Sums of squares for the gap of a qutrit chain with a matrix-product ground state

On an infinite chain with the states |0⟩, |1⟩, |2⟩, Ω has amplitudes ⋯A(s₁)A(s₂)⋯, where
A(0) = [[1,2], [−1,0]]
A(1) = [[1,1], [0,2]]
A(2) = [[1,−1], [0,0]]
In H = Σhᵢ, each h projects 2 adjacent sites on the kernel of their density matrix in Ω. Bound the bulk gap Δ.

All bounds are rounded outwards (lower ones down, upper ones up). The percentage width comes from the printed bounds, as does the factor after “at least”, which is rounded down.

The entries of A(s₁)A(s₂) give the 2-site states that occur in Ω:
(1,1): −|00⟩ + |01⟩ + |02⟩ + |11⟩ + |12⟩ + 2|20⟩ + |21⟩ + |22⟩
(1,2): 2|00⟩ + 5|01⟩ − |02⟩ + 2|10⟩ + 3|11⟩ − |12⟩ + 2|20⟩ − |21⟩ − |22⟩
(2,1): −|00⟩ − |01⟩ − |02⟩ − 2|10⟩
(2,2): −2|00⟩ − |01⟩ + |02⟩ + 4|11⟩
They span 4 of 9 dimensions. Products of length 2 span all 2×2 matrices and 3 sites have exactly 4 zero-energy states. So on any longer stretch those differ only by their end indices, and Ω is the infinite chain's only one. The range of h is the orthogonal complement, spanned by these orthogonal vectors (squared norms in brackets):
φ₁ = |12⟩ − |21⟩ (2)
φ₂ = |01⟩ + |02⟩ − |10⟩ − |20⟩ (4)
φ₃ = |12⟩ + |21⟩ − 2|22⟩ (6)
φ₄ = 4|00⟩ − |01⟩ − |02⟩ − |10⟩ + 2|11⟩ + 2|12⟩ − |20⟩ + 2|21⟩ + 2|22⟩ (36)
φ₅ = 20|00⟩ − 14|01⟩ + 22|02⟩ − 14|10⟩ + |11⟩ − 11|12⟩ + 22|20⟩ − 11|21⟩ − 11|22⟩ (2124)

The transfer map E(X) = ΣA(s)XA(s)ᵀ is [[3,2,2,6], [−1,2,−2,2], [−1,−2,2,2], [1,0,0,4]] on X₁₁,X₁₂,X₂₁,X₂₂. From (x − 4)(x − 6)(x² − x + 4) = 0 its top eigenvalue is λ = 6, with left eigenvector L = [[3,1], [1,11]] and right R = diag(2, 1). The next in modulus is 4, so the correlation length is 2.47.

Upper bound. Superpose, with phases zˣ = e^(ikx), the states in which site x has B in place of A, where B(0) = 3e₁₁ + 2e₂₁, B(1) = −4e₁₂ + 2e₂₁, B(2) = −2e₁₁ in matrix units eᵢⱼ. A term of H feels only the copies with B under it, and each φ contributes:
φ | N = ⟨φ|BA + zAB⟩ | tr(N†LNR)/‖φ‖²
φ₁ | 2e₁₁ + (2+4z)e₁₂ + 2e₂₁ − 2e₂₂ | 112 + 16 cos k
φ₂ | (4−4z)e₁₁ + (4−4z)e₁₂ + (2−2z)e₂₁ + (−4+4z)e₂₂ | 204 − 204 cos k
φ₃ | 2e₁₁ + (−6−4z)e₁₂ + 2e₂₁ − 2e₂₂ | 176/3 + (80/3) cos k
φ₄ | (−4+12z)e₁₁ + (12−12z)e₁₂ + (10−10z)e₂₁ + (12−4z)e₂₂ | 644/3 − (1660/9) cos k
φ₅ | (28+60z)e₁₁ + (−84+96z)e₁₂ + (8−68z)e₂₁ + (−24−56z)e₂₂ | 16412/177 − (5872/531) cos k
The sum 120724/177 − (63160/177) cos k, over λ²tr(LR) = 612, is the energy per site: 533/1003 at k = 0. Less their component −28/51 along Ω, copies 0,1,2,3 sites apart overlap by 2.89, 1.13, 0.932, 0.717, and the Fourier sum of all overlaps is the squared norm per site, 11.23. So Δ ≤ 0.0474. The single mode Σₓe^(ikx)(Oₓ − ⟨O⟩)Ω with O = |1⟩⟨0| and k = 0 gives 0.196. Optimizing B on 1, 2, 3, 4, 5 sites (8, 24, 72, 216, 648 parameters, 2 s) gives Δ ≤ 0.0444, 0.0381, 0.0373, 0.0372, 0.0372 at k = 0.

Lower bounds. Let εₘ be the least nonzero level of m consecutive terms with open ends. Terms more than 1 apart commute, so their products are ≥ 0, and ‖h‖ ≤ 1. Squaring the block and adding its translates, as Knabe did, then gives Δ ≥ (mεₘ − 1)/(m − 1), which no length below makes positive. More flexibly, a semidefinite program makes Σᵢⱼhᵢhⱼ/(m − |i − j|) − γΣhᵢ/m + Y⊗1 − 1⊗Y ≥ 0 on the block, where Y acts on the excited states of m − 1 terms, within each class of strings that they connect. Over all translates Y cancels and only distant products are missing, so H² ≥ γH and Δ ≥ γ.
m | largest matrix | εₘ ≥ | unknowns in Y | γ | seconds
2 | 27 | 0.1285 | 15 | fails (≈ −0.53) | 0.01
3 | 81 | 0.1017 | 276 | 0.000149 | 0.08
4 | 243 | 0.0884 | 3003 | 0.0320 | 9

What mattered at m = 3. Each version of that inequality is limited by a worst block state (uncertified), whose products at distance 0, 1, … add up to about the best γ, in units of its energy. With Y = 0 it has 23.6, 52.8, 23.6% of its energy on successive terms, whereas Y forces equal shares.
version | products by distance | γ
Y = 0 | 1.000, −1.357, 0.062 | none
no products beyond distance 1 | 1.000, −1.483 | none
full | 1.0000, −1.0855, 0.0857 | 0.000149

So 0.0320 ≤ Δ ≤ 0.0372, a width of 14% of the upper bound. The level ε₄ exceeds Δ by a factor of at least 2.3. A ring of 9 sites has gap 0.0370 (uncertified).